Cutting an 11-site piece of the triangular lattice into fragments: lower bounds in the Hubbard model

The sites, with one orbital each, lie on a triangular grid:

 1   2   3   4
       5       6   7
         8   9  10
              11

The 15 nearest-neighbour bonds are 1–2–3–4, 6–7, 8–9–10–11, 2–5, 3–5, 4–6, 5–8, 6–9, 6–10, 7–10 and 9–11. The Hamiltonian is H = −t Σ hᵢⱼ + U Σ nᵢ↑nᵢ↓, where hᵢⱼ = Σσ (c†ᵢσ cⱼσ + h.c.) hops along a bond. Here t = −1 and U = 8, so energies are in units of |t|.

We bound E₀, the lowest energy of this finite lattice model with nine electrons, using interacting pieces of at most five sites.

Bounds are rounded outwards (lower ones down, upper ones up), unless marked “about”. Gaps and percentages come from the printed numbers.

From above, the best determinant found gives −6.291 and a Lanczos vector of spin 1/2 over 152,460 determinants gives E₀ ≤ −7.494, with a hopping energy of −9.56. For a lower bound, put xᵢ = nᵢ − 1 and qᵢ = xᵢ²/2. Since Σxᵢ = −2, the on-site terms equal 8Σqᵢ − 8, and any multiple μ(Σxᵢ + 2) can be subtracted. If H is cut into pieces, E₀ is at least the sum of their lowest eigenvalues, each taken over all electron numbers N and spins S (Anderson's bound).

Start with the bonds. Each term is shared equally among those of the 15 pieces that contain it. Here μ = −4.2, which leaves a constant of 0.4. Like pieces share a row.

piece | how many | N, S | energy ≥
h₁₂ + 8q₁ + (8/3)q₂ + 4.2x₁ + 1.4x₂ | 1 | 1, 1/2 | −1.136
h₂₃ + (8/3)(q₂ + q₃) + 1.4(x₂ + x₃) | 3 | 2, 0 | −1.071
h₃₄ + (8/3)q₃ + 4q₄ + 1.4x₃ + 2.1x₄ | 2 | 1, 1/2 | −1.084
h₄₆ + 4q₄ + 2q₆ + 2.1x₄ + 1.05x₆ | 6 | 1, 1/2 | −1.076
h₆₉ + 2(q₆ + q₉) + 1.05(x₆ + x₉) | 3 | 2, 0 | −1.237

So E₀ ≥ 0.4 − 1.136 − 3×1.071 − 2×1.084 − 6×1.076 − 3×1.237 = −16.284. The pieces' ground states disagree: ⟨q₃⟩ is 0.111 in {2, 3} but 0.246 in {3, 4} (the symmetry-averaged trial state has 0.140). Moving a little of a term to the piece where it contributes the higher energy raises the sum.

The next table tunes the shares, then adds a free-electron piece that spans the whole graph (its minimum is −Σ|one-electron levels|), and then lets overlapping pieces trade terms Sᵢ·Sⱼ, xᵢxⱼ and longer hops that cancel in the sum. Each entry has its own tuned μ. A piece that lies inside a larger one is dropped.

pieces | how many | sites in each | equal | tuned | free piece | trades | gap/hopping energy | seconds
bonds | 15 | 2 | −16.18 | −15.94 | −11.70 | −11.70 | 44% | 1.0
stars (a site and its neighbours) | 8 | 3–5 | −9.47 | −8.84 | −8.84 | −8.74 | 13% | 2.9
connected triples | 23 | 3 | −11.72 | −9.55 | −9.55 | −9.41 | 20% | 2.8
connected sets of four | 32 | 4 | −10.73 | −8.98 | −8.98 | −8.70 | 13% | 8.1

For the connected sets of four, the three steps remove 54%, 0% and 9% of the equal shares' gap. Without the free piece, the tuned bonds do worse than simply dropping U, which gives about −14.36.

Here is a whole certificate on the stars, with the shares from the column “tuned” rounded. Here μ = −2.55, which leaves a constant of −2.9. Copies are images under the symmetry (3↔5, 4↔8, 6↔9, 7↔11). A piece's slack is its mean in the symmetry-averaged trial state less its bound.

piece | copies | N, S | energy ≥ | slack
h₁₂ + 0.6(h₂₃ + h₂₅) + 0.2h₃₅ + 8q₁ + 6.9q₂ + 1.65(q₃ + q₅) + 2.55x₁ + 2.35x₂ + 0.45(x₃ + x₅) | 1 | 3, 1/2 | −0.875 | 0.096
0.25(h₂₃ + h₃₄) + 0.15h₂₅ + 0.4h₃₅ + 0.55q₂ + 2.55q₃ + 0.95q₄ + 1.1q₅ + 0.1x₂ + 0.85x₃ + 0.2x₄ + 0.35x₅ | 2 | 3, 1/2 | −0.444 | 0.096
0.75h₃₄ + 0.65h₄₆ + 2.7q₃ + 6.05q₄ + 2.15q₆ + 0.9x₃ + 1.95x₄ + 0.7x₆ | 2 | 2, 0 | −0.684 | 0.293
0.35h₄₆ + 0.7h₆₇ + 0.4(h₆₉ + h₆,₁₀) + 0.6h₇,₁₀ + 0.25h₉,₁₀ + q₄ + 4.35q₆ + 4.95q₇ + 0.65q₉ + 2.3q₁₀ + 0.4x₄ + 1.7x₆ + 1.6x₇ + 0.75x₁₀ | 2 | 4, 0 | −1.046 | 0.202
0.3(h₆₇ + h₉,₁₁) + 0.2h₆₉ + 0.35(h₆,₁₀ + h₉,₁₀) + 0.4(h₇,₁₀ + h₁₀,₁₁) + 0.85(q₆ + q₉) + 3.05(q₇ + q₁₁) + 3.4q₁₀ + 0.15(x₆ + x₉) + 0.95(x₇ + x₁₁) + 1.05x₁₀ | 1 | 4, 0 | −0.732 | 0.081

So E₀ ≥ −2.9 − 0.875 − 2×0.444 − 2×0.684 − 2×1.046 − 0.732 = −8.855. The slacks of all copies add up to 1.359, which is this certificate's gap up to rounding, and 43% of that lies in the piece on {3, 4, 6} and its image. The best entry in the table of all the cuts gives −8.70 ≤ E₀ ≤ −7.494.